Temple's bound for an excited level of H₄³⁺ as a piece of the face-centred cubic lattice

Nuclei 1–4, each of charge 1, are fixed at (0,1,1), (1,0,1), (1,1,0) and (1,1,2), in units of 4/√2. An electron in ℝ³, at distances r₁, …, r₄ from them, has H = −½Δ − 1/r₁ − 1/r₂ − 1/r₃ − 1/r₄ in atomic units. We enclose the lowest level E that transforms like z under C₂v, about the centroid, from a trial function's mean ⟨H⟩ and variance σ².

Bounds are rounded outwards (lower ones down, upper ones up), and gaps come from the printed numbers. Each basis's ⟨H⟩ and Eckart's numerator are rounded up, and ρ and Eckart's denominator down.

The point group C₂v makes the sites within {1,2} and {3,4} equivalent. The distances, which the sums use unrounded, are
site | to 1 | to 2 | to 3 | to 4 | others' charge/distance, summed
1 | 0 | 4 | 4 | 4 | 0.750
3 | 4 | 4 | 0 | 5.66 | 0.677

All trial functions below have E's symmetry. If ρ is at most the next level of that symmetry, then ⟨(H−E)(H−ρ)⟩ ≥ 0, so E ≥ ⟨H⟩ − σ²/(ρ − ⟨H⟩) once ⟨H⟩ < ρ. Birman–Schwinger with N Sturmian shells on each of the 4 sites and a bounded tail certifies these floors under the first three such levels:
N | lowest | second | third | time
2 | −2.01 | −1.19 | −1.13 | 20 ms
4 | −1.34 | −0.823 | −0.650 | 20 ms
6 | −1.23 | −0.758 | −0.588 | 30 ms
8 | −1.20 | −0.746 | −0.582 | 90 ms
12 | −1.19 | −0.740 | −0.580 | 0.8 s
16 | −1.182 | −0.7387 | −0.5795 | 5.0 s
So take ρ = −0.739.

As a first trial function u, add up
2e^(−0.1rᵢ²) + 10e^(−0.5rᵢ²) + 7e^(−3rᵢ²) for i = 3, and its negative for i = 4.
With T = −½Δ and V = T − H, normalized u has ⟨T⟩ = 0.606, ⟨V⟩ = 1.751, ‖Tu‖² = 1.1285, 2⟨Tu,Vu⟩ = 3.6144 and ⟨V²⟩ = 4.0926. So ⟨H⟩ is in [−1.146, −1.145] and σ² = ‖Hu‖² − ⟨H⟩² ≈ 1.1285 − 3.6144 + 4.0926 − 1.3113, from unrounded integrals, is at most 0.296, which gives E ≥ −1.146 − 0.296/0.406 ≥ −1.88.

Now give each site Gaussians with exponents 0.01×2.5ʲ, j = 0–32 for s, 0–16 for p, 0–7 for d and 2–5 for f, and keep their combinations of that symmetry; the interval integrals take 8.4 s. Temple uses the Ritz vector, and Lehmann's bound is Temple's maximized over the basis, which grows in j or in angular momentum, whichever gives the smaller σ². The split is the percentage of σ² within 0.12 of a site, from 0.12 to 1.2, and beyond 1.2 (uncertified).
basis | size | ⟨H⟩ | σ² ≤ | split | Temple | Lehmann | its gap/(−E)
s, j≤4 | 5 | −1.108 | 0.307 | 38/51/11 | −1.94 | −1.66 | 47%
s, j≤7 | 8 | −1.156 | 0.212 | 83/12/5 | −1.67 | −1.50 | 29%
s, j≤11 | 12 | −1.157 | 0.0519 | 76/5/19 | −1.29 | −1.27 | 9.6%
s, j≤16 | 17 | −1.1577 | 0.0164 | 25/14/61 | −1.197 | −1.196 | 3.2%
sp, j≤16 | 68 | −1.1770 | 0.00626 | 62/6/32 | −1.192 | −1.190 | 1.1%
sp, j≤21 | 73 | −1.17706 | 0.00283 | 16/14/70 | −1.1836 | −1.1817 | 0.39%
spd, j≤21 | 113 | −1.17854 | 0.000636 | 64/8/28 | −1.1800 | −1.1798 | 0.11%
spd, j≤26 | 118 | −1.178542 | 0.000283 | 19/17/64 | −1.17919 | −1.17899 | 0.038%
spdf, j≤26 | 146 | −1.178609 | 5.64×10⁻⁵ | 72/8/20 | −1.17874 | −1.17873 | 0.010%
spdf, j≤32 | 152 | −1.1786098 | 1.97×10⁻⁵ | 20/24/56 | −1.178655 | −1.178641 | 0.0026%
In the last row Temple's bound is 1.97×10⁻⁵/0.440 ≈ 4.5×10⁻⁵ under ⟨H⟩, and beats the Sturmian floor −1.182.

Raising the top exponent from 6.1 to 238 divides σ² by 4.1 and lifts Temple's bound by 0.38, while the unrounded ⟨H⟩ moves by 0.001.

Leaving out some of the 152 functions moves the two unrounded bounds as follows:
left out | ⟨H⟩ rises by | Lehmann falls by
j>11 | 5.8×10⁻⁶ | 0.0075
exponents up to 0.025 | 1.3×10⁻⁷ | 4.7×10⁻⁷
p | 0.0012 | 0.0032
d | 0.0011 | 0.0015
f | 6.8×10⁻⁵ | 0.00026
those on {1,2} | 0.00040 | 0.00058
those on {3,4} | 0.12 | 0.12

The second level's floor from N = 2, −1.19, is under E itself and can't serve as ρ. With ρ = −0.823 from N = 4, Temple's last gap would be 5.5×10⁻⁵ in place of 4.5×10⁻⁵. Lehmann's method with two levels under ρ = −0.58 gives E ≥ −1.178631. Its floor for the second level of this symmetry, with the second Ritz value, puts that level in [−0.73791, −0.73758], which is [0.44069, 0.44106] above E. By Eckart's inequality, at most (⟨H⟩ − E)/(ρ − E) ≤ 2.2×10⁻⁵/0.439 ≤ 5.1×10⁻⁵ of the last Ritz vector's squared norm lies outside the true state. Altogether −1.178631 ≤ E ≤ −1.1786098.